Building a superpotential for a Woods–Saxon well, one function at a time

In the continuum in three dimensions, H = −21∇² + V(r), in MeV and fm, with V(r) = −50/(1 + e^((r − 5.5)/0.8)). Bound the lowest level E with ℓ = 0 and with ℓ = 1 by factorizing H. Errors are relative to the binding energy.

Bounds are rounded outwards (lower ones down, upper ones up). Errors come from the printed numbers, unless stated otherwise.

For ℓ = 0 and any φ(r), let A = d/dr − 1/r + φ. On reduced radial functions H = 21A†A + L, where L = V + 21(φ′ + 2φ/r − φ²), so E ≥ inf L (Barta), as A†A ≥ 0. If the solution of Au = 0 has a finite norm and energy, it gives the upper bound ⟨L⟩. Maximizing inf L is a convex problem. Of 27 candidate terms, each step adds the one that does best and can be rounded and proved close to its optimum in interval arithmetic, with near ties going to the shorter formula. A few of the others, picked by rank, are compared with it, using unrounded and uncertified optima. The tables give each step's bounds, L at a few radii, and the time to round and prove the lower bound. Errors are measured from the middle of the node count's interval.

1. Alone, r/√(100 + r²) leaves an error of 4.3%. Using r/(100 + r²) instead would make it 1.1 times as large, and using r e^(−0.01r²) instead would make it 1.2 times as large. With φ = 1.4r/√(100 + r²), L = −50/(1 + e^(1.25r − 6.875)) + 88.2/√(100 + r²) − 41.16r²/(100 + r²) − 29.4r²/(100 + r²)^(3/2) ≥ −43.1, tightest at r ≈ 3.0. Here u = r exp(−1.4√(100 + r²)).
2. Adding r e^(−0.25r²) removes 11% of the error. That gain would be 53% as large with r/(4 + r²), under 1% with 1/√r and under 1% with a constant. With φ = 1.42r/√(100 + r²) − 0.02r e^(−0.25r²), L = −50/(1 + e^(1.25r − 6.875)) + 89.46/√(100 + r²) − 42.3444r²/(100 + r²) − 29.82r²/(100 + r²)^(3/2) − 1.26e^(−0.25r²) + 0.21r²e^(−0.25r²) + 1.1928r²e^(−0.25r²)/√(100 + r²) − 0.0084r²e^(−0.5r²) ≥ −42.9, tightest at r ≈ 3.0. Here u = r exp(−1.42√(100 + r²) − 0.04e^(−0.25r²)).
3. Adding a constant removes 13% of the error. That gain would be 110% as large with 1/(10 + r) (a longer formula, which leaves nearly the same error), 83% with r/(0.25 + r²) and 55% with 1/r. With φ = 1.37r/√(100 + r²) − 0.08r e^(−0.25r²) + 0.053, φ′ = 137/(100 + r²)^(3/2) + 0.04(r² − 2)e^(−0.25r²) and L ≥ −42.7, tightest at r ≈ 0.95 and 3.3.
4. Adding 1/(10 + r) removes 37% of the error. That gain would be 203% as large with e^(−0.1r) (which couldn't be rounded and proved close to its optimum). With φ = 6r/√(100 + r²) − 0.02r e^(−0.25r²) − 5.95 + 60.8/(10 + r), φ′ = 600/(100 + r²)^(3/2) + 0.01(r² − 2)e^(−0.25r²) − 60.8/(10 + r)² and L ≥ −42.19, tightest at r ≈ 1.3 and 3.2.
5. Adding e^(−0.1r) removes 75% of the error. That gain would be 72% as large with r e^(−0.01r²). With φ = 21.5r/√(100 + r²) + 0.14r e^(−0.25r²) − 22.9 + 56.65/(10 + r) + 17.287e^(−0.1r), φ′ = 2150/(100 + r²)^(3/2) + 0.07(2 − r²)e^(−0.25r²) − 56.65/(10 + r)² − 1.7287e^(−0.1r) and L ≥ −41.53, tightest at r ≈ 0.67, 2.1 and 3.9.

A validated node count gives −41.311 < E < −41.310.
step | lower | error | upper | error | L(0.5) | L(1.6) | L(2.6) | L(3.8) | L(6) | time
1 | −43.1 | 4.3% | −40.1 | 2.9% | −41.2 | −42.0 | −43.0 | −42.0 | −21.4 | 20 ms
2 | −42.9 | 3.8% | −40.1 | 2.9% | −42.2 | −42.1 | −42.7 | −41.9 | −21.6 | 40 ms
3 | −42.7 | 3.4% | −40.45 | 2.1% | −41.5 | −42.2 | −42.3 | −42.1 | −22.4 | 50 ms
4 | −42.19 | 2.1% | −41.00 | 0.75% | −38.66 | −42.12 | −42.03 | −41.73 | −26.35 | 70 ms
5 | −41.53 | 0.53% | u ∉ L² | – | −41.36 | −41.44 | −41.45 | −41.52 | −34.94 | 0.2 s

Refitting without one term multiplies the final unrounded error by 6.9 (r/√(100 + r²)), 3.1 (r e^(−0.25r²)), 6.2 (a constant), 1.7 (1/(10 + r)) and 4.1 (e^(−0.1r)). At step 4 the dual optimum (uncertified), the lowest-energy distribution that these terms can't rule out, puts probabilities 0.2987, 0.6780 and 0.0233 at r ≈ 1.39, 3.22 and 16.4. Its ⟨r⟩ ≈ 2.98 and ⟨V⟩ ≈ −46.9 compare with the true 2.70 and −47.0.

For ℓ = 1, L = V + 21(φ′ + 4φ/r − φ²).

1. Alone, r/(100 + r²) leaves an error of 8.1%. Using r e^(−0.01r²) instead would make it about the same, and using r/√(25 + r²) instead would make it 1.2 times as large. With φ = 20r/(100 + r²), L = −50/(1 + e^(1.25r − 6.875)) + 2100/(100 + r²) − 9240r²/(100 + r²)² ≥ −36.6, tightest at r ≈ 3.7. Here u = r² (100 + r²)⁻¹⁰.
2. Adding r/(25 + r²) removes 55% of the error. That gain would be 99% as large with r e^(−0.04r²). With φ = 38r/(100 + r²) − 5.9r/(25 + r²), L = −50/(1 + e^(1.25r − 6.875)) − 619.5/(25 + r²) + 3990/(100 + r²) − 483.21r²/(25 + r²)² + 9416.4r²/((100 + r²)(25 + r²)) − 31920r²/(100 + r²)² ≥ −35.1, tightest at r ≈ 3.7. Here u = r² (100 + r²)⁻¹⁹ (25 + r²)^(2.95).
3. Adding r e^(−0.2r) removes 22% of the error. That gain would be 38% as large with r e^(−r²). With φ = 44r/(100 + r²) − 20r/(25 + r²) + 0.648r e^(−0.2r), φ′ = −44(10 + r)(r − 10)/(100 + r²)² + 20(5 + r)(r − 5)/(25 + r²)² + 0.1296(5 − r)e^(−0.2r) and L ≥ −34.82, tightest at r ≈ 3.3 and 11.

A validated node count gives −33.856 < E < −33.855.
step | lower | error | upper | error | L(1) | L(2.3) | L(3.3) | L(4.4) | L(6) | time
1 | −36.6 | 8.1% | −32.98 | 2.6% | −29.9 | −33.6 | −36.2 | −34.9 | −20.0 | 10 ms
2 | −35.1 | 3.7% | −33.63 | 0.67% | −34.4 | −34.1 | −34.9 | −34.1 | −24.2 | 30 ms
3 | −34.82 | 2.8% | −33.67 | 0.55% | −31.12 | −34.68 | −34.82 | −33.68 | −25.31 | 40 ms

At step 3 the dual optimum (uncertified), the lowest-energy distribution that these terms can't rule out, puts probabilities 0.945 and 0.055 at r ≈ 3.35 and 11.3. Its ⟨r⟩ ≈ 3.79 and ⟨V⟩ ≈ −44.2 compare with the true 3.38 and −44.5.

These factorizations alone put the excitation energy between 6.1 and 7.9.